An exciton in a square quantum well in a magnetic field

An electron and a hole with m_h/m_e = 4 lie between hard walls at z = 0 and 0.25. With p their relative momentum in the plane and r their distance, H = ½(p + A)² − 0.4∂²/∂z_e² − 0.1∂²/∂z_h² − 1/r, and A = (−y, x), in effective atomic units. In the continuum, enclose E, the lowest level with L_z = 0 that is even about the midplane, measured from 8π² + 1.

Bounds are rounded outwards (lower ones down, upper ones up), with the costs Δ rounded down, and θ and the lowest K up. Percentages come from the printed bounds, and the one after “at most” is rounded up.

With ρ the distance in the plane, 1/r ≤ 1/ρ, and dropping the diamagnetic term gives the two-dimensional level n = 1/2, E ≥ −2 − 1, the last term being B(L_z − 1)/2.

Subband n is sin(nπz/0.25). The next six pairs of electron and hole subbands of even parity, (1, 3), (2, 2), (1, 5), (2, 4), (3, 1) and (3, 3), cost 8/5, 3, 24/5, 27/5, 32/5 and 8 times 8π² more than the lowest, or at least Δ = 126, 236, 378, 426, 505 and 631. Hydrogen's ground state and the diamagnetic inequality give ⟨1/r⟩ ≤ √(2⟨K⟩) for the whole kinetic energy K. The ratio of that bound to K's excess over the threshold falls as K grows. So in the higher subbands it is greatest at their lowest K, about 207, where it's √414/126 ≤ θ = 0.17. So 0.83Δ is left after the attraction. Let V(ρ) be the elements of 1/r from the lowest subband, with V₁ the diagonal one. Keeping that subband alone, the planar well of depth V₁ bounds E from above. Completing a square with each higher subband's remaining cost gives the deeper well W = V₁ + ΣV²/(0.83Δ), which bounds it from below. The table shows three of the V. Its W sums five, unrounded, and charges the rest of the variance to the sixth Δ.
ρ | 1/ρ | V₁ | V to (1, 3) | V to (2, 2) | V to (1, 5) | variance of 1/r | W | 0.94/ρ + 0.1 + 0.5ρ²
0.01 | 100 | 32.1 | −6.7 | 13 | −0.14 | 650 | 34.2 | 94.1
0.02 | 50.0 | 24.1 | −4.2 | 7.9 | −0.13 | 180 | 24.8 | 47.1
0.03 | 33.3 | 19.7 | −2.9 | 5.4 | −0.12 | 69 | 20.0 | 31.4
0.05 | 20.0 | 14.5 | −1.6 | 2.9 | −0.099 | 17 | 14.6 | 18.9
0.09 | 11.1 | 9.51 | −0.63 | 1.1 | −0.061 | 2.2 | 9.53 | 10.5
0.1 | 10.0 | 8.75 | −0.52 | 0.92 | −0.053 | 1.5 | 8.76 | 9.51
0.3 | 3.33 | 3.26 | −0.038 | 0.065 | −0.0062 | 0.0073 | 3.26 | 3.28
0.4 | 2.50 | 2.47 | −0.017 | 0.029 | −0.0029 | 0.0015 | 2.47 | 2.53
0.8 | 1.25 | 1.25 | −0.0023 | 0.0039 | −4.1e-4 | 2.6e-5 | 1.25 | 1.60
1 | 1.00 | 0.998 | −0.0012 | 0.0020 | −2.1e-4 | 6.9e-6 | 0.998 | 1.54
The last column is proved to exceed W, so E ≥ −1 − 0.1 − 0.94²/(2·0.5²) ≥ −2.87. The mean squared separation along z is 0.0625·(1/6 − 1/π²) ≈ 0.00408, so far out V₁ ≈ 1/ρ − 0.00204/ρ³.

Fine staircases put V₁'s level between −2.3235 and −2.3198, so E ≤ −2.3198. All the V² add up to the variance of 1/r in the lowest subband, so W's sum can stop after a few terms, with the remainder charged to the next Δ:
terms | next Δ | lower | gap/binding | seconds
0 | 126 | −2.3453 | 1.1% | 0.5
1 | 236 | −2.3359 | 0.69% | 0.6
2 | 378 | −2.3331 | 0.57% | 0.6
3 | 426 | −2.3326 | 0.55% | 0.6
5 | 631 | −2.3314 | 0.50% | 0.6
So one subband misses at most 0.51% of the binding energy, which is taken at the upper bound. The staircases' own error is 32% of the last gap.

The one-subband state has ⟨ρ⟩ ≈ 0.523 and ⟨V₁⟩ ≈ 3.07, and ⟨V²⟩/Δ is 0.18/126 ≈ 0.0014 for (1, 3), 0.62/236 ≈ 0.0026 for (2, 2), 4.6e-4/378 ≈ 1.2e-6 for (1, 5), 0.061/426 ≈ 1.4e-4 for (2, 4) and 0.18/505 ≈ 3.6e-4 for (3, 1) (uncertified).

Scaling the width, with each E measured from its own subband:
width | θ | lower | upper | gap/binding
0.075 | 0.049 | −2.62808 | −2.62537 | 0.10%
0.15 | 0.097 | −2.48044 | −2.47469 | 0.23%
0.2 | 0.13 | −2.40060 | −2.39227 | 0.35%
0.25 | 0.17 | −2.3314 | −2.3198 | 0.50%
0.3 | 0.2 | −2.2703 | −2.2552 | 0.67%